Weighted Anderson clusters for the spin-½ Heisenberg asymmetric sawtooth chain

Each cell n ∈ ℤ has spins aₙ and bₙ of length ½ (ħ = 1), and

H = Σₙ [aₙ·bₙ + 0.75 bₙ·aₙ₊₁ + 1.5 aₙ·aₙ₊₁].

Bound the ground-state energy per cell, e, by sharing each coupling among its copies in a finite cluster, equally and then optimally.

Gaps come from the printed, rounded bounds.

If the translates of K add up to H, then e is at least K's lowest level. All bounds are verified and rounded outwards. On the consecutive sites a₁, b₁, a₂, equal shares give

K = a₁·b₁ + (3/4) b₁·a₂ + (3/2) a₁·a₂.

For total spin ½, with a₁ + b₁ of length 0 or 1, the matrix is [[−3/4, −3√3/16], [−3√3/16, −7/8]]. The sectors of K begin at −(13 + 2√7)/16 ≈ −1.1432 for total spin ½ (2 multiplets) and 0.8125 for 3/2 (1). So e ≥ −1.144.

On the consecutive sites a₁, b₁, a₂, b₂, a₃ (written a₁…a₃), equal shares give

K = (1/2) (a₁·b₁ + a₂·b₂) + (3/8) (b₁·a₂ + b₂·a₃) + (3/4) (a₁·a₂ + a₂·a₃).

The sectors of K begin at −0.9855 for total spin ½ (5 multiplets), −0.714 for 3/2 (4) and 0.8125 for 5/2 (1). So e ≥ −0.986.

The lowest multiplet has ⟨a₁·b₁⟩ = −0.68 and ⟨a₂·b₂⟩ = −0.10; ⟨b₁·a₂⟩ = 0.16 and ⟨b₂·a₃⟩ = 0.06; ⟨a₁·a₂⟩ = −0.23 and ⟨a₂·a₃⟩ = −0.67. To first order, moving part of a positive coupling to a copy with a higher mean raises the level, though the joint optimum need not follow this for every copy. Optimizing and rounding gives

K = 0.2 a₁·b₁ + 0.8 a₂·b₂ + 0.3 b₁·a₂ + 0.45 b₂·a₃ + 0.7 a₁·a₂ + 0.8 a₂·a₃.

The sectors of K begin at −0.8881 for total spin ½, −0.852 for 3/2 and 0.8125 for 5/2. So e ≥ −0.889. This cluster's −0.882 in the table below uses the shares before rounding.

Matrix-product states of bond dimension χ give e ≤ −0.813 (χ = 2), −0.843 (χ = 4), −0.8532 (χ = 8) and −0.8534 (χ = 16 to 48). For 14 of the 23 clusters tried, picked by their results, the table has the lower bound with equal shares, that level's total spin, and the bound with optimized shares. A gap is the distance to −0.8534 as a fraction of |e| ≈ 0.8534.

cluster | spins | states | equal shares | total spin | gap | optimized | gap | time
a₁b₁a₂ | 3 | 8 | −1.144 | ½ | 34% | −1.144 | 34% | 0.01 s
a₁…b₂ | 4 | 16 | −1.1875 | 1 | 39% | −1.144 | 34% | 0.01 s
a₁…a₃ | 5 | 32 | −0.986 | ½ | 16% | −0.882 | 3.4% | 0.01 s
a₁…b₃ | 6 | 64 | −1.001 | 1 | 17% | −0.882 | 3.4% | 0.01 s
a₁…a₄ | 7 | 128 | −0.944 | ½ | 11% | −0.869 | 1.8% | 0.03 s
a₁…b₄ | 8 | 256 | −0.937 | 1 | 9.8% | −0.869 | 1.8% | 0.2 s
a₁…a₅ | 9 | 512 | −0.921 | ½ | 7.9% | −0.8614 | 0.94% | 0.2 s
b₁…a₆ | 10 | 1024 | −0.971 | 0 | 14% | −0.8613 | 0.93% | 0.6 s
a₁…a₆ | 11 | 2048 | −0.908 | ½ | 6.4% | −0.8587 | 0.62% | 0.7 s
b₁…a₇ | 12 | 4096 | −0.949 | 1 | 11% | −0.8587 | 0.62% | 3 s
a₁…a₇ | 13 | 8192 | −0.899 | ½ | 5.3% | −0.8571 | 0.43% | 5 s
b₁…b₇ | 13 | 8192 | −0.942 | ½ | 10% | −0.8586 | 0.61% | 4 s
a₁…b₇ | 14 | 16384 | −0.887 | 0 | 3.9% | −0.8571 | 0.43% | 12 s
b₁…a₈ | 14 | 16384 | −0.935 | 0 | 9.6% | −0.8571 | 0.43% | 15 s

So −0.8571 ≤ e ≤ −0.8534. The lower bound comes from the row a₁…a₇, by a separate certificate that is not printed. Optimized, a₁…a₃ already beats the −0.887 of 14 spins with equal shares. The cluster b₁…b₇, which cuts a₁·b₁, a₁·a₂ on the left and b₇·a₈, a₇·a₈ on the right, leaves an optimized gap of 0.0052, which is 1.4 times the 0.0037 of a₁…a₇, which cuts b₀·a₁, a₀·a₁ on the left and a₇·b₇, a₇·a₈ on the right. On a₁…a₆ optimizing gains 0.0493. With the rest kept equal, reweighting aₙ·bₙ alone recovers 58% of the unrounded gain; bₙ·aₙ₊₁ alone, 7%; aₙ·aₙ₊₁ alone, 69% (separate gains need not add up).

On b₁…a₈, the rounded shares below, listed from left to right, prove e ≥ −0.8582. This cluster's −0.8571 in the table above uses the shares before rounding. At the optimum, some state of the lowest level gives all copies of a term one mean. The means are uncertified.

term | copies' means at equal shares | new shares | common mean at the optimum | trial state
aₙ·bₙ | −0.49, −0.56, −0.58, −0.57, −0.61, −0.18 | 0.01, 0.14, 0.23, 0.24, 0.25, 0.13 | −0.560 | −0.580
bₙ·aₙ₊₁ | −0.37, 0.14, 0.17, 0.17, 0.18, 0.14, 0.14 | 0, 0.03, 0.08, 0.18, 0.2, 0.16, 0.1 | 0.157 | 0.159
aₙ·aₙ₊₁ | −0.30, −0.27, −0.27, −0.29, −0.21, −0.67 | 0.08, 0.24, 0.36, 0.39, 0.3, 0.13 | −0.276 | −0.262

Periodic rings have the uncertified energies per cell −0.853446 for 6 cells (inside [−0.8571, −0.8534]), −0.8535 for 7 (inside) and −0.853402 for 8 (inside).

With coupling J on aₙ·aₙ₊₁, the cluster a₁…a₃ has these rounded best shares. The upper bounds use χ ≤ 16.

J | equal-share bound | shares of aₙ·bₙ | bₙ·aₙ₊₁ | aₙ·aₙ₊₁ | e ≥ | e ≤
0.375 | −0.791 | 0.3, 0.7 | 0.5, 0.25 | 0.3, 0.075 | −0.7777 | −0.7699
0.75 | −0.75 | 0.5, 0.5 | 0.375, 0.375 | 0.375, 0.375 | −0.75 | −0.749999
2.25 | −1.338 | 0.18, 0.82 | 0.32, 0.43 | 1.1, 1.15 | −1.202 | −1.100
3 | −1.702 | 0.15, 0.85 | 0.3, 0.45 | 1.5, 1.5 | −1.559 | −1.400